Order of two Bloch levels at k = (1, 0, 1) in a face-centred orthorhombic lattice with space group F222

A particle in the infinite continuum has H = −∇² + V, with

V = C₁ − 2 C₂ + 0.6 C₃
C₁ = cos x cos y cos z
C₂ = sin x sin y sin z
C₃ = cos 2x cos 2z

The coordinates are the phases bᵢ·r of the conventional cell's reciprocal basis, so ∇² = ∂x² + 1.5∂y² + 0.5∂z², with energies in units of ħ²b₁²/2m. Reciprocal vectors G = (h, j, l) have integer entries that are all even or all odd, and |G|² = h² + 1.5j² + 0.5l².

At Bloch vector k = (1, 0, 1), sector A is even under (x, y, z) → (x, −y, −z), and odd under (−x, −y, z). Sector B is even under (−x, −y, z), and odd under (x, −y, −z). Bound their lowest levels, E_A and E_B, and Δ = E_B − E_A.

Bounds are rounded outwards (lower ones down, upper ones up). Percentages and bounds on Δ come from the printed numbers.

Term by term V ≥ −(1×1 + 2×1 + 0.6×1) = −3.6, and subdividing the cell proves V ≥ v = −1.44.

Sector A has symmetrized waves of kinetic energy 1.5, 3.5, 5.5, …, of which 13 are needed.

function | kinetic energy t | mean square
f₁ = sin x cos z | 1.5 | 1/4
f₂ = sin y sin 2z | 3.5 | 1/4
f₃ = sin 2x cos y | 5.5 | 1/4
f₄ = sin x cos 3z | 5.5 | 1/4
f₅ = cos 2x sin y sin 2z | 7.5 | 1/8
f₆ = sin 2x cos y cos 2z | 7.5 | 1/8
f₇ = cos x sin 2y sin z | 7.5 | 1/8
f₈ = sin x cos 2y cos z | 7.5 | 1/8
f₉ = sin 3x cos z | 9.5 | 1/4
f₁₀ = cos x sin 2y sin 3z | 11.5 | 1/8
f₁₁ = sin x cos 2y cos 3z | 11.5 | 1/8
f₁₂ = sin 3x cos 3z | 13.5 | 1/4
f₁₃ = cos 2x sin y sin 4z | 13.5 | 1/8

C₁f₁ = (1/4) f₃ + (1/4) f₆
C₂f₁ = (1/4) f₂ − (1/4) f₅
C₃f₁ = −(1/4) f₁ − (1/4) f₄ + (1/4) f₉ + (1/4) f₁₂
Vf₁ = −0.15 f₁ − 0.5 f₂ + 0.25 f₃ − 0.15 f₄ + 0.5 f₅ + 0.25 f₆ + 0.15 f₉ + 0.15 f₁₂
C₁f₂ = (1/4) f₇ + (1/4) f₁₀
C₂f₂ = (1/4) f₁ − (1/4) f₄ − (1/4) f₈ + (1/4) f₁₁
C₃f₂ = (1/2) f₁₃
Vf₂ = −0.5 f₁ + 0.5 f₄ + 0.25 f₇ + 0.5 f₈ + 0.25 f₁₀ − 0.5 f₁₁ + 0.3 f₁₃

So f₁ has energy θ = 1.5 − 0.15 = 1.35, and squared couplings (after normalization) w₂ = 0.5² = 0.25, w₃ = 0.25² = 0.0625, w₄ = 0.15² = 0.0225, w₅ = 0.5²/2 = 0.125, w₆ = 0.25²/2 = 0.03125, w₉ = 0.15² = 0.0225 and w₁₂ = 0.15² = 0.0225. Orthogonal to f₁ and f₂, H ≥ t + v ≥ 5.5 − 1.44 = 4.06. So E = 1.18 is a lower bound if the Schur complement of H − E on f₁ and f₂ is nonnegative. Each other function lowers that by at most the product of its couplings over t + v − E, which leaves 1/4 × [[a, b], [b, c]], with
a = 0.17 − 0.085/2.88 − 0.15625/4.88 − 0.0225/6.88 − 0.0225/10.88 ≥ 0.1031
c = 2.32 − 0.25/2.88 − 0.15625/4.88 − 0.15625/8.88 − 0.045/10.88 ≥ 2.1794
|b| = |−0.5 + 0.075/2.88| ≤ 0.474
As a > 0 and ac ≥ b², E_A ≥ 1.18. From above, f₁ + u f₂ has energy (1.35 − u + 3.5 u²)/(1 + u²), and u = 0.22 gives E_A ≤ 1.240.

Sector B starts at t = 1.5, 3.5, 5.5, …, of which 13 are needed.

function | t | mean square
g₁ = cos x sin z | 1.5 | 1/4
g₂ = cos y sin 2z | 3.5 | 1/4
g₃ = sin 2x sin y | 5.5 | 1/4
g₄ = cos x sin 3z | 5.5 | 1/4
g₅ = sin 2x sin y cos 2z | 7.5 | 1/8
g₆ = cos 2x cos y sin 2z | 7.5 | 1/8
g₇ = sin x sin 2y cos z | 7.5 | 1/8
g₈ = cos x cos 2y sin z | 7.5 | 1/8
g₉ = cos 3x sin z | 9.5 | 1/4
g₁₀ = cos 3x sin 3z | 13.5 | 1/4
g₁₁ = sin 3x sin 2y cos z | 15.5 | 1/8
g₁₂ = cos 3x cos 2y sin z | 15.5 | 1/8
g₁₃ = sin 4x sin y cos 2z | 19.5 | 1/8

C₁g₁ = (1/4) g₂ + (1/4) g₆
C₂g₁ = (1/4) g₃ − (1/4) g₅
C₃g₁ = −(1/4) g₁ + (1/4) g₄ − (1/4) g₉ + (1/4) g₁₀
Vg₁ = −0.15 g₁ + 0.25 g₂ − 0.5 g₃ + 0.15 g₄ + 0.5 g₅ + 0.25 g₆ − 0.15 g₉ + 0.15 g₁₀
C₁g₃ = (1/4) g₇ + (1/4) g₁₁
C₂g₃ = (1/4) g₁ − (1/4) g₈ − (1/4) g₉ + (1/4) g₁₂
C₃g₃ = (1/2) g₁₃
Vg₃ = −0.5 g₁ + 0.25 g₇ + 0.5 g₈ + 0.5 g₉ + 0.25 g₁₁ − 0.5 g₁₂ + 0.3 g₁₃

Here θ = 1.5 − 0.15 = 1.35, and w₂ = 0.25² = 0.0625, w₃ = 0.5² = 0.25, w₄ = 0.15² = 0.0225, w₅ = 0.5²/2 = 0.125, w₆ = 0.25²/2 = 0.03125, w₉ = 0.15² = 0.0225 and w₁₀ = 0.15² = 0.0225. Keeping g₁ and g₃, with E = 1.177 below 3.5 − 1.44:
a = 0.173 − 0.0625/0.883 − 0.0225/2.883 − 0.15625/4.883 − 0.0225/6.883 − 0.0225/10.883 ≥ 0.057
c = 4.323 − 0.15625/4.883 − 0.25/6.883 − 0.15625/12.883 − 0.045/16.883 ≥ 4.2398
|b| = |−0.5 + 0.075/6.883| ≤ 0.4892
As a > 0 and ac ≥ b², E_B ≥ 1.177. From above, g₁ + u g₃ has energy (1.35 − u + 5.5 u²)/(1 + u²), and u = 0.12 gives E_B ≤ 1.291.

So far −0.063 ≤ Δ ≤ 0.111, which leaves the order open. Now let P project on a sector's n functions of least kinetic energy, listed above or not. Ritz's upper bound ignores the rest. Schur's lower bound keeps the couplings to them, but lowers V to −1.44 among them. Aronszajn's lowers W = V + 1.44 ≥ 0 to WP(PWP)⁻¹PW, and also bounds the second level, which Temple's inequality needs.

sector | n | Ritz (upper) | Schur | Aronszajn | Temple | (upper − best lower)/splitting | time
A | 1 | 1.35 | 1.04 | 1.09 | 0.85 | 726% | 5 ms
A | 4 | 1.226 | 1.187 | 1.189 | 1.131 | 103% | 5 ms
A | 10 | 1.1979 | 1.1950 | 1.1950 | 1.1849 | 8.1% | 5 ms
A | 30 | 1.1953893 | 1.1953795 | 1.1953796 | 1.1952900 | 0.027% | 9 ms
A | 75 | 1.19538013 | 1.19538012 | 1.19538011 | 1.19538004 | 2.8×10⁻⁵% | 20 ms
B | 1 | 1.35 | 1.15 | 1.17 | 0.68 | 503% | 5 ms
B | 4 | 1.260 | 1.222 | 1.223 | 1.167 | 103% | 6 ms
B | 10 | 1.2332 | 1.2309 | 1.2309 | 1.2221 | 6.4% | 4 ms
B | 30 | 1.2311907 | 1.2311811 | 1.2311812 | 1.2310938 | 0.027% | 7 ms
B | 75 | 1.23118172 | 1.23118170 | 1.23118170 | 1.23118159 | 5.6×10⁻⁵% | 17 ms

Hence 0.03580157 ≤ Δ ≤ 0.03580160, and A is lower. Among all the levels at this k (uncertified), E_A is band 3 and E_B is band 4.

First-order perturbation theory gives Δ = 0, missing the splitting. Second order gives 1.35 − 0.25/2 − 0.085/4 − 0.15625/6 − 0.0225/8 − 0.0225/12 ≈ 1.17302 for A, which is provably too low, by about 62% of |Δ|. For B it gives 1.35 − 0.0625/2 − 0.2725/4 − 0.15625/6 − 0.0225/8 − 0.0225/12 ≈ 1.21990, which is provably too low, by about 32% of |Δ|.

Against E_B ≈ 1.231182, at n = 10 the Ritz value, 1.233109, is 0.001927 too high and the Schur bound, 1.230934, is 0.000248 too low. The omitted part of the state has mean kinetic energy 14 and mean potential −0.1 (uncertified), where the bound assumes −1.44. Giving every omitted function the least of their kinetic energies, 11.5, makes the Schur bound 1.230386, which multiplies its error by 3.2. Using the floor −3.6 instead makes the Schur bound 1.230389, which multiplies its error by 3.2.